H₅⁴⁺ as an irregular planar cluster: a lower bound from the local energy of a combination of Slater functions

An electron moves around these fixed nuclei, with positions (x, y, z) in bohr:
  1: charge 1 at (0, 0.4, 0)
  2: charge 1 at (1.1, −1, 0)
  3: charge 1 at (−0.9, −1.1, 0)
  4: charge 1 at (1.5, 0.9, 0)
  5: charge 1 at (−1.6, 0.8, 0)
E is the ground-state energy. In atomic units, without the constant repulsion between the nuclei, H = −∇²/2 + V, where V is the sum over the nuclei of −(charge)/(distance from the nucleus). Write Δ for ∇².
A variational calculation with many Gaussians gives E ≈ −2.8781 (computed). The task is to prove a lower bound without a basis set.

Terms that are alike share a coefficient, and are written as sums:
  Σ is over all the nuclei
  Σ_A is over nucleus 1
  Σ_B is over nucleus 2
  Σ_D is over nucleus 4
  Σ_K is over the pair (1, 4), 1.6 apart
  Σ_L is over the pair (1, 5), 1.6 apart
  Σ_M is over the pair (1, 3), 1.7 apart
  Σ_N is over the pair (1, 2), 1.8 apart
  Σ_O is over the pair (2, 4), 1.9 apart
  Σ_P is over the pair (2, 3), 2.0 apart
Inside a sum, a is the electron's distance from the first nucleus and b from the second. So |∇a| = 1 and Δa = 2/a, and c = ∇a·∇b is the cosine of the angle between the directions to the two nuclei. Also r² = x² + y² + z².

For a positive function P, which may have cusps but no kink across a surface, the local energy of φ = P is
  W = Hφ/φ = V − ΔP/(2P).
For any state ψ, integration by parts gives ⟨ψ|H − W|ψ⟩ = ∫|∇ψ − ψ∇φ/φ|²/2 ≥ 0, so E ≥ inf W (Barta's inequality). If P is a linear combination of fixed functions, W ≥ a given bound is one linear constraint on the coefficients for each point, so the best bound comes from linear programs, and needs no integrals. Only a few constraints are active. Adding a multiple of f to P changes W at the rate ((V − W)f − Δf/2)/P. The sum of these rates, weighted by the active constraints' Lagrange multipliers, is the rate at which the best bound starts to change, so it gives the coefficient's sign. The exception is an f that outgrows P far away, as a negative coefficient would then make P negative. Limits are for ε → 0⁺. Where W diverges, the constraint is that its leading coefficient is not negative, and the rates are those of that coefficient. The rates use the printed coefficients. Multipliers and optimized values are only computed. The multipliers add up to 1, apart from those where W diverges, and negligible ones are left out. “Proved” means that P > 0 and W ≥ the bound were verified for all configurations by interval arithmetic on boxes, with 1/r as a coordinate far away, and with each pole bounded through its coefficient. Proved bounds are rounded down, and the gaps and their percentages come from the bounds and E as printed.

Far away, W tends to −k²/2 if P falls off as exp(−kr), so the bound can only approach E if k ≤ √(−2E) ≈ 2.40. Start with equal orbitals on all the nuclei, P = Σ(exp(−2a)). At a nucleus, W has a pole with coefficient 2/P minus the charge. For one nucleus of each kind:
  nucleus 1: P ≈ 1.138, coefficient 0.757
  nucleus 2: P ≈ 1.069, coefficient 0.871
  nucleus 3: P ≈ 1.068, coefficient 0.873
  nucleus 4: P ≈ 1.067, coefficient 0.874
  nucleus 5: P ≈ 1.058, coefficient 0.890
No pole is negative, and E ≥ −3.96 is proved, which leaves a gap of 1.1 to the computed E. W is lowest at (0.1, −0.5, 0), 0.91 from nucleus 1, which is constraint (1).

Each new term comes from a scan of simple ones, with exponents and constants sized from the variational calculation. Every candidate in turn is added, with all the coefficients roughly optimized, and is set aside if that fails or makes them very large. One of the rest is picked by how close its bound comes to the computed E, with a penalty for a long formula. The other candidates shown are sampled afterwards, favouring those that gain, but leaving out any that beat it or nearly tie. Pairs of the candidates shown are tried too, though some may be skipped. A pair is kept only if it looks clearly better than those tried that include the term picked and have no tiny coefficient. The search also tries dropping a term that it added earlier. These tries are reported only when they are adopted.

Round 1. About 230 candidates are tried for a term βf, including these:
  f = exp(−2√(3 + r²)), Δf = (4r²/(3 + r²) + 2r²/((3 + r²)√(3 + r²)) − 6/√(3 + r²)) exp(−2√(3 + r²)).
  f = Σ_O(exp(−2b)/(3 + a)), Δf = Σ_O((−4/(b(3 + a)) + 4/(3 + a) − 2/(a(3 + a)²) + 4c/(3 + a)² + 2/(3 + a)³) exp(−2b)).
  f = Σ_A(a exp(−2a)), Δf = Σ_A((2/a − 8 + 4a) exp(−2a)). It outgrows P far away, so β ≥ 0.
  f = Σ_P(ab exp(−a − b)), Δf = Σ_P((2a/b + 2b/a − 4a − 4b + 2c + 2ab − 2ac − 2bc + 2abc) exp(−a − b)). It outgrows P far away, so β ≥ 0.
  f = Σ_D(exp(−2a)/(3 + a)), Δf = Σ_D((−4/(a(3 + a)) + 4/(3 + a) − 2/(a(3 + a)²) + 4/(3 + a)² + 2/(3 + a)³) exp(−2a)).
  f = Σ_N((a² − b²) exp(−3a)), Δf = Σ_N((−18a + 6b²/a + 9a² − 9b² + 12bc) exp(−3a)).
With all the coefficients optimized again:
  f | rate at (1) | best β | bound
  exp(−2√(3 + r²)) | 0.11 | 26 | −3.37
  Σ_O(exp(−2b)/(3 + a)) | −0.010 | −1.5 | −3.94
  Σ_A(a exp(−2a)) | 0.49 | 0.86 | −3.68
  Σ_P(ab exp(−a − b)) | 0.37 | 2.7 | −3.65
  Σ_D(exp(−2a)/(3 + a)) | −0.012 | −2.1 | −3.93
  Σ_N((a² − b²) exp(−3a)) | 1.6 | 0.11 | −3.81
Keep exp(−2√(3 + r²)), so that P = Σ(exp(−2a)) + β exp(−2√(3 + r²)).
With β = 26, E ≥ −3.38 is proved, which leaves a gap of 0.50.
At the optimum, the active constraints are:
  (1) (0.97, 0.51, 0), 0.66 from nucleus 4: multiplier 0.96
  (2) (0.02, 0.23, 0), 0.17 from nucleus 1: multiplier 0.04

Round 2. About 230 candidates are tried for a term γf, including these:
  f = Σ_K(exp(−2a)/(1 + b)), Δf = Σ_K((−4/(a(1 + b)) + 4/(1 + b) − 2/(b(1 + b)²) + 4c/(1 + b)² + 2/(1 + b)³) exp(−2a)).
  f = Σ_O(exp(−2a)/(3 + b)), Δf = Σ_O((−4/(a(3 + b)) + 4/(3 + b) − 2/(b(3 + b)²) + 4c/(3 + b)² + 2/(3 + b)³) exp(−2a)).
  f = z² exp(−3√(1 + r²)), Δf = (2 + 9r²z²/(1 + r²) + 3r²z²/((1 + r²)√(1 + r²)) − 21z²/√(1 + r²)) exp(−3√(1 + r²)).
  f = Σ_P(exp(−a − b)/(a + b)), Δf = Σ_P((−2/(a(a + b)) − 2/(b(a + b)) + 2(1 + c)/(a + b) − 2/(a(a + b)²) − 2/(b(a + b)²) + 4(1 + c)/(a + b)² + 4(1 + c)/(a + b)³) exp(−a − b)).
  f = Σ_O((b − a) exp(−2b)), Δf = Σ_O((−2/a + 2/b − 8 + 4a/b − 4a + 4b + 4c) exp(−2b)).
  f = Σ_M(exp(−1.5a − 1.5b)), Δf = Σ_M((−3/a − 3/b + 4.5 + 4.5c) exp(−1.5a − 1.5b)).
With all the coefficients optimized again:
  f | rates at (1), (2) | weighted sum | best γ | bound
  Σ_K(exp(−2a)/(1 + b)) | 0.097, 0.76 | 0.12 | 0.92 | −3.33
  Σ_O(exp(−2a)/(3 + b)) | −0.0099, −0.028 | −0.011 | −0.89 | −3.36
  z² exp(−3√(1 + r²)) | −0.013, −0.028 | −0.014 | −9.0 | −3.26
  Σ_P(exp(−a − b)/(a + b)) | −0.0097, −0.040 | −0.011 | −0.88 | −3.36
  Σ_O((b − a) exp(−2b)) | 0.54, 0.035 | 0.52 | 0.25 | −3.30
  Σ_M(exp(−1.5a − 1.5b)) | −0.016, 0.18 | −0.0082 | no gain (meaning under about 1% of what is left to gain)
Keep z² exp(−3√(1 + r²)), so that P = Σ(exp(−2a)) + β exp(−2√(3 + r²)) + γz² exp(−3√(1 + r²)).
With γ = −9 and β = 27.8, E ≥ −3.27 is proved, which leaves a gap of 0.39.
At the optimum, the active constraints are:
  (1) (1.03, 0.52, 0), 0.60 from nucleus 4: multiplier 0.87
  (2) (0, 0, 1), 1.1 from nucleus 1: multiplier 0.11
  (3) (0.01, 0.28, 0), 0.12 from nucleus 1: multiplier 0.02

Round 3. So far k = 2. Try other values in P = Σ(exp(−ka)) + β exp(−k√(3 + r²)) + γz² exp(−3√(1 + r²)), optimizing the coefficients for each:
  k = 1.7: −3.30
  k = 1.9: −3.27
  k = 2: −3.26
  k = 2.2: −3.30
  k = 2.3: −3.35
So k stays at 2.

Round 4. About 220 candidates are tried for a term δf, including these:
  f = Σ_N(exp(−0.4a − 1.6b)), Δf = Σ_N((−0.8/a − 3.2/b + 0.16(17 + 8c)) exp(−0.4a − 1.6b)).
  f = Σ_K(ab exp(−a − b)), Δf = Σ_K((2a/b + 2b/a − 4a − 4b + 2c + 2ab − 2ac − 2bc + 2abc) exp(−a − b)). It outgrows P far away, so δ ≥ 0.
  f = Σ_L((a − b)² exp(−a − b)), Δf = Σ_L((4(a − b)/a − 2(a − b)²/a − 4(a − b)/b − 2(a − b)²/b + 4(1 − c) + 2(1 + c)(a − b)²) exp(−a − b)).
  f = Σ_O((b² − a²) exp(−3b)), Δf = Σ_O((6a²/b − 18b − 9a² + 12ac + 9b²) exp(−3b)).
  f = Σ_D(a³ exp(−2a)), Δf = Σ_D((12a − 16a² + 4a³) exp(−2a)). It outgrows P far away, so δ ≥ 0.
  f = Σ_O((b² − a²) exp(−6b)), Δf = Σ_O((12a²/b − 36b − 36a² + 24ac + 36b²) exp(−6b)).
With all the coefficients optimized again:
  f | rates at (1), (2), (3) | weighted sum | best δ | bound
  Σ_N(exp(−0.4a − 1.6b)) | −0.048, −0.0048, −0.15 | −0.045 | −0.25 | −3.25
  Σ_K(ab exp(−a − b)) | −0.031, 0.16, −1.2 | −0.033 | no gain
  Σ_L((a − b)² exp(−a − b)) | −0.0504, 0.00646, 2.15 | −0.00014 | no gain
  Σ_O((b² − a²) exp(−3b)) | 1.7, 0.018, 0.040 | 1.5 | 0.092 | −3.20
  Σ_D(a³ exp(−2a)) | −0.43, 0.18, −0.64 | −0.37 | no gain
  Σ_O((b² − a²) exp(−6b)) | 1.0, 0.000011, 0.00064 | 0.87 | 0.039 | −3.24
Keep Σ_O((b² − a²) exp(−3b)), so that P = Σ(exp(−2a)) + β exp(−2√(3 + r²)) + γz² exp(−3√(1 + r²)) + δ Σ_O((b² − a²) exp(−3b)).
With δ = 0.09, γ = −8 and β = 26.9, E ≥ −3.21 is proved, which leaves a gap of 0.33.

Round 5. About 220 candidates are tried for a term ηf, including these:
  f = x² exp(−3√(3 + r²)), Δf = (2 + 9r²x²/(3 + r²) + 3r²x²/((3 + r²)√(3 + r²)) − 21x²/√(3 + r²)) exp(−3√(3 + r²)).
  f = Σ_L(exp(−1.6a − 0.4b)), Δf = Σ_L((−3.2/a − 0.8/b + 0.16(17 + 8c)) exp(−1.6a − 0.4b)).
  f = Σ_B(exp(−3a)), Δf = Σ_B((9 − 6/a) exp(−3a)).
  f = y² exp(−2√(3 + r²))/(3 + r²), Δf = (2/(3 + r²) − 14y²/((3 + r²)√(3 + r²)) − 14y²/(3 + r²)² + 4r²y²/(3 + r²)² + 10r²y²/((3 + r²)²√(3 + r²)) + 8r²y²/(3 + r²)³) exp(−2√(3 + r²)).
With all the coefficients optimized again:
  f | best η | bound
  x² exp(−3√(3 + r²)) | 24 | −3.15
  Σ_L(exp(−1.6a − 0.4b)) | 0.24 | −3.18
  Σ_B(exp(−3a)) | no gain
  y² exp(−2√(3 + r²))/(3 + r²) | −12 | −3.18
Keep x² exp(−3√(3 + r²)), so that P = Σ(exp(−2a)) + β exp(−2√(3 + r²)) + γz² exp(−3√(1 + r²)) + δ Σ_O((b² − a²) exp(−3b)) + ηx² exp(−3√(3 + r²)).
With η = 24, δ = 0.09, γ = −4.4 and β = 22, E ≥ −3.16 is proved, which leaves a gap of 0.28.
The search went further, but those steps are left out, as each gained little or was not proved.

In all, P = Σ(exp(−2a)) + 22 exp(−2√(3 + r²)) − 4.4z² exp(−3√(1 + r²)) + 0.09 Σ_O((b² − a²) exp(−3b)) + 24x² exp(−3√(3 + r²))
gives E ≥ −3.16. The gap is 9.8% of the binding energy, −E.